One electron on the bare nuclei of CH₄ClP (SMILES PCCl)

The 7 nuclei of CH₄ClP are fixed by this idealized Z-matrix, in bohr and degrees:
P1
C2 P1 3.45
Cl3 C2 3.35 P1 106
H4 P1 2.65 C2 97 Cl3 −50
H5 P1 2.65 C2 97 Cl3 50
H6 C2 2.05 P1 112 H4 −165
H7 C2 2.05 P1 112 H4 70
One nonrelativistic electron in ℝ³ has H = −½Δ − Σ Zᵢ/rᵢ in atomic units. We enclose the deepest levels of this ion, CH₄ClP⁴¹⁺.

Bounds are rounded outwards (lower ones down, upper ones up). Percentages come from the printed numbers.

Near a nucleus Z, the other 6 attract by Φ + U₁ + U₂ + …, where the multipole Uₗ has the angular mean square (Mₗrˡ)²/(2l+1), so M₁ is the field. Its 1s level should be near e = −Z²/2 − Φ. Distances are shown rounded, but all sums use them unrounded.
P1: Φ = 6/3.45 + 17/5.43 + 2×1/2.65 + 2×1/4.63 ≈ 6.056, so e ≈ −118.556. The fields, 0.58 from Cl3, 0.50 from C2, 0.14 from H4, 0.14 from H5 and 2 more, combine to M₁ = 1.14; M₂ = 0.174 and M₃ = 0.060.
Cl3: Φ = 15/5.43 + 6/3.35 + 2×1/5.33 + 1/4.38 + 1/4.49 ≈ 5.379, so e ≈ −149.879. The fields, 0.53 from C2, 0.51 from P1, 0.052 from H6, 0.050 from H7 and 2 more, combine to M₁ = 1.12; M₂ = 0.233 and M₃ = 0.052.

Cutting space into disjoint balls and their exterior, with Neumann conditions, lowers every level. For a nucleus alone in a ball of radius d, the slopes of hydrogen's regular s and p solutions at Zd give floors, in units of Z²: Cl (d = 0.9) has its first two levels above −0.501×289 and −0.126×289; P (d = 1) has its first two levels above −0.501×225 and −0.126×225; C (d = 0.7) has no level under −0.522×36; H (d = 0.6) has no level under −2.557. In Cl3's ball the others attract by at most Σ Z/(distance − 0.9) ≈ 15/4.53 + 6/2.45 + 2×1/4.43 + 1/3.48 + 1/3.59, which rounds up to 6.8. The exterior's potential is harmonic, so it is lowest on some ball's surface. For each ball, here are that attraction, the floors under its first two levels, and the floor under the potential on its surface.
ball | others | first | second | surface
P1 | 8.1 | −120.9 | −36.5 | −23.1
C2 | 13.9 | −32.7 | – | −22.5
Cl3 | 6.8 | −151.6 | −43.3 | −25.7
H6 (the worst H) | 13.2 | −15.8 | – | −14.9
So at most 2 levels lie under ρ = −43.3, set by Cl3's second level, and the ground energy is at least −151.6, against −882 for the united atom. The balls tried give no ρ a full hartree above the 1s levels of C, so those aren't enclosed.

With that count, Temple's lower bound lies about σ²/(−43.3 − e) under the energy of a trial function with variance σ². A plain 1s has σ² ≈ M₁²/Z² + 9M₂²/2Z⁴ + 45M₃²/Z⁶. The factor 1 + Σ Uₗ(1/(lZ²) + r/((l+1)Z)), over l ≤ L, cancels those multipoles and gains about 9M₁²/4Z⁴ + 15M₂²/2Z⁶ + 525M₃²/8Z⁸.
P1: σ² ≈ 1.14²/225 + 0.174²/11250 + 0.060²/253125 ≈ 0.0058, and with every remainder bounded it is at most 0.0058, costing 0.0058/75.3 = 7.7×10⁻⁵. Polarizing gains 5.8×10⁻⁵ + 2.0×10⁻⁸ + 9.2×10⁻¹¹, and leaves σ² ≤ 3.1×10⁻⁶, 3.9×10⁻⁸, 2.4×10⁻⁸ for L = 1, 2, 3.
Cl3: σ² ≈ 1.12²/289 + 0.233²/18560 + 0.052²/536390 ≈ 0.0043, and with every remainder bounded it is at most 0.0044, costing 0.0044/107 = 4.1×10⁻⁵. Polarizing gains 3.4×10⁻⁵ + 1.7×10⁻⁸ + 2.5×10⁻¹¹, and leaves σ² ≤ 3.2×10⁻⁶, 1.4×10⁻⁸, 8.2×10⁻⁹ for L = 1, 2, 3.

Lehmann's method treats the 2 functions together: if (H−λ)(H−ρ) is negative on the span of m of them, m levels lie between λ and ρ. Terms between sites are bounded by Cauchy–Schwarz. This and Ritz's upper bounds take 0.1 s of interval arithmetic. The table has each level's enclosure without polarization, its widths before rounding as L grows, and the best enclosure.
level | near | L=0 | widths at L=1, 2, 3 | best | width/Φ
1 | Cl3 | [−149.879144, −149.879102] | 3×10⁻⁸, 1×10⁻¹⁰, 8×10⁻¹¹ | [−149.879136456, −149.879136455] | 2×10⁻⁸%
2 | P1 | [−118.556371, −118.556293] | 4×10⁻⁸, 5×10⁻¹⁰, 3×10⁻¹⁰ | [−118.556351101, −118.556351099] | 3×10⁻⁸%

To more digits P1's e is in [−118.5562936, −118.5562935], so level 2 lies between 5.74×10⁻⁵ and 5.77×10⁻⁵ below it. The balls' −151.6 was 1.1% too low.